Jaynes–Cummings–Hubbard model on the body-centred cubic lattice at filling 1

Each site of the infinite body-centred cubic lattice holds any number of photons a, and one two-level atom with lowering operator σ, so that n = a†a + σ†σ counts excitations. A site has 8 neighbours.
H = −Σ_⟨ij⟩ K_ij + Σ u_i, with K_ij = a_i†a_j + h.c. and u = −30(a†σ + σ†a).
Bound e, the lowest energy per site at mean density ⟨n⟩ = 1.

Bounds and percentage ranges are rounded outwards (lower ends down, upper ends up). Gaps and other percentages come from the printed numbers.

Anderson's bound writes H as a sum of overlapping cluster Hamiltonians h, each at least its lowest level. A chemical potential handles the density: replacing u by v = u + 23n shifts e by 23. Each h conserves N = Σ n, so small N can be diagonalized (levels at or near the minimum are rounded down, to certified floors). For the tail of large N, h is bounded by a sum of one-site floors, since ±K_ij ≤ n_i + n_j, and a tangent to the lower polariton, −30√n, gives u ≥ −45/2 − 10n.
A bond has h = −K₁₂ + (1/8)(v₁ + v₂). On |σ, σ⟩, |a, σ⟩, |a, a⟩, |aσ, 0⟩, |a², 0⟩ (symmetrized) it is [23/4, −(15/4)√2, 0, 0, 0; −(15/4)√2, 23/4, −(15/4)√2, −1, 0; 0, −(15/4)√2, 23/4, 0, −2; 0, −1, 0, 23/4, −(15/4)√2; 0, 0, −2, −(15/4)√2, 23/4]. For N = 0…5 the lowest levels are 0, −1.408, −2.3098, −2.215, −1.812, −1.222. For whole n the floor is 0.625n − 2.8125 ≥ 0.6n − 2.8125 on each end, so h ≥ 0.6N − 5.625, which is at least −2.025 from N = 6 on. So e ≥ −23 + 4 × (−2.3098) ≥ −32.240.

Trial states bound e from above. The best Gutzwiller product of one-site states that was found has probabilities P(0), P(1), … ≈ 0.143, 0.724, 0.125, 0.008, <0.001, … with |⟨a⟩| = 0.66 and |⟨σ⟩| = 0.39. From its unrounded amplitudes, on-site energy −27.399 and hopping −3.45 give e ≤ −30.849. Products of clusters of 2 sites, holding 1/8 of the bonds, give −30.858. Those of 3 sites, holding 1/6 of the bonds, give −30.861.

In the table, a cluster's bonds first have equal weights within a class, each with its share of its ends. Then each u, n and bond gets its own weight. The chemical potential is optimized for every entry. Sectors up to the listed N are certified one by one, on symmetric states, which hold the lowest level by Perron–Frobenius. An asterisk means that the tail's floor is reached, so a higher N could do better. Gaps from the reweighted bounds to −30.861 are relative to T = 3.44, the size of the hopping energy in the cluster product.
clusters | sites | N ≤ | states in the largest sector | e ≥ (equal) | e ≥ (reweighted) | gap | seconds
bonds | 2 | 18 | 37 | −32.239 | −32.239 | 40% | 0.06
pairs of adjacent bonds | 3 | 10 | 211 | −31.821 | −31.777* | 27% | 0.4
4-rings | 4, 4 | 12 | 666 | −31.598 | −31.598 | 21% | 1

For the 4-rings, leaving the weights of n, of u or of the bonds unoptimized gives −31.598, −31.598 or −31.598. With all weights free, also making equivalent sites agree on every P(n) up to n = 4 adds nothing visible. Thus −31.598 ≤ e ≤ −30.861, and the Gutzwiller bound is too high by 0.34% to 22% of T.

With the hopping scaled by s, using reweighted 4-rings:
s | e ≥ | Gutzwiller e ≤
1/4 | −30.085 | −30.000
1/2 | −30.358 | −30.000
3/4 | −30.856 | −30.157
5/4 | −32.549 | −31.823
3/2 | −33.651 | −32.956
2 | −36.147 | −35.507
As e is concave in s, the true hopping energy at s = 1 is at least (−36.147 + 30.861)/1 = −5.286 and at most (−30.861 + 30.085)/0.75 < −1.034.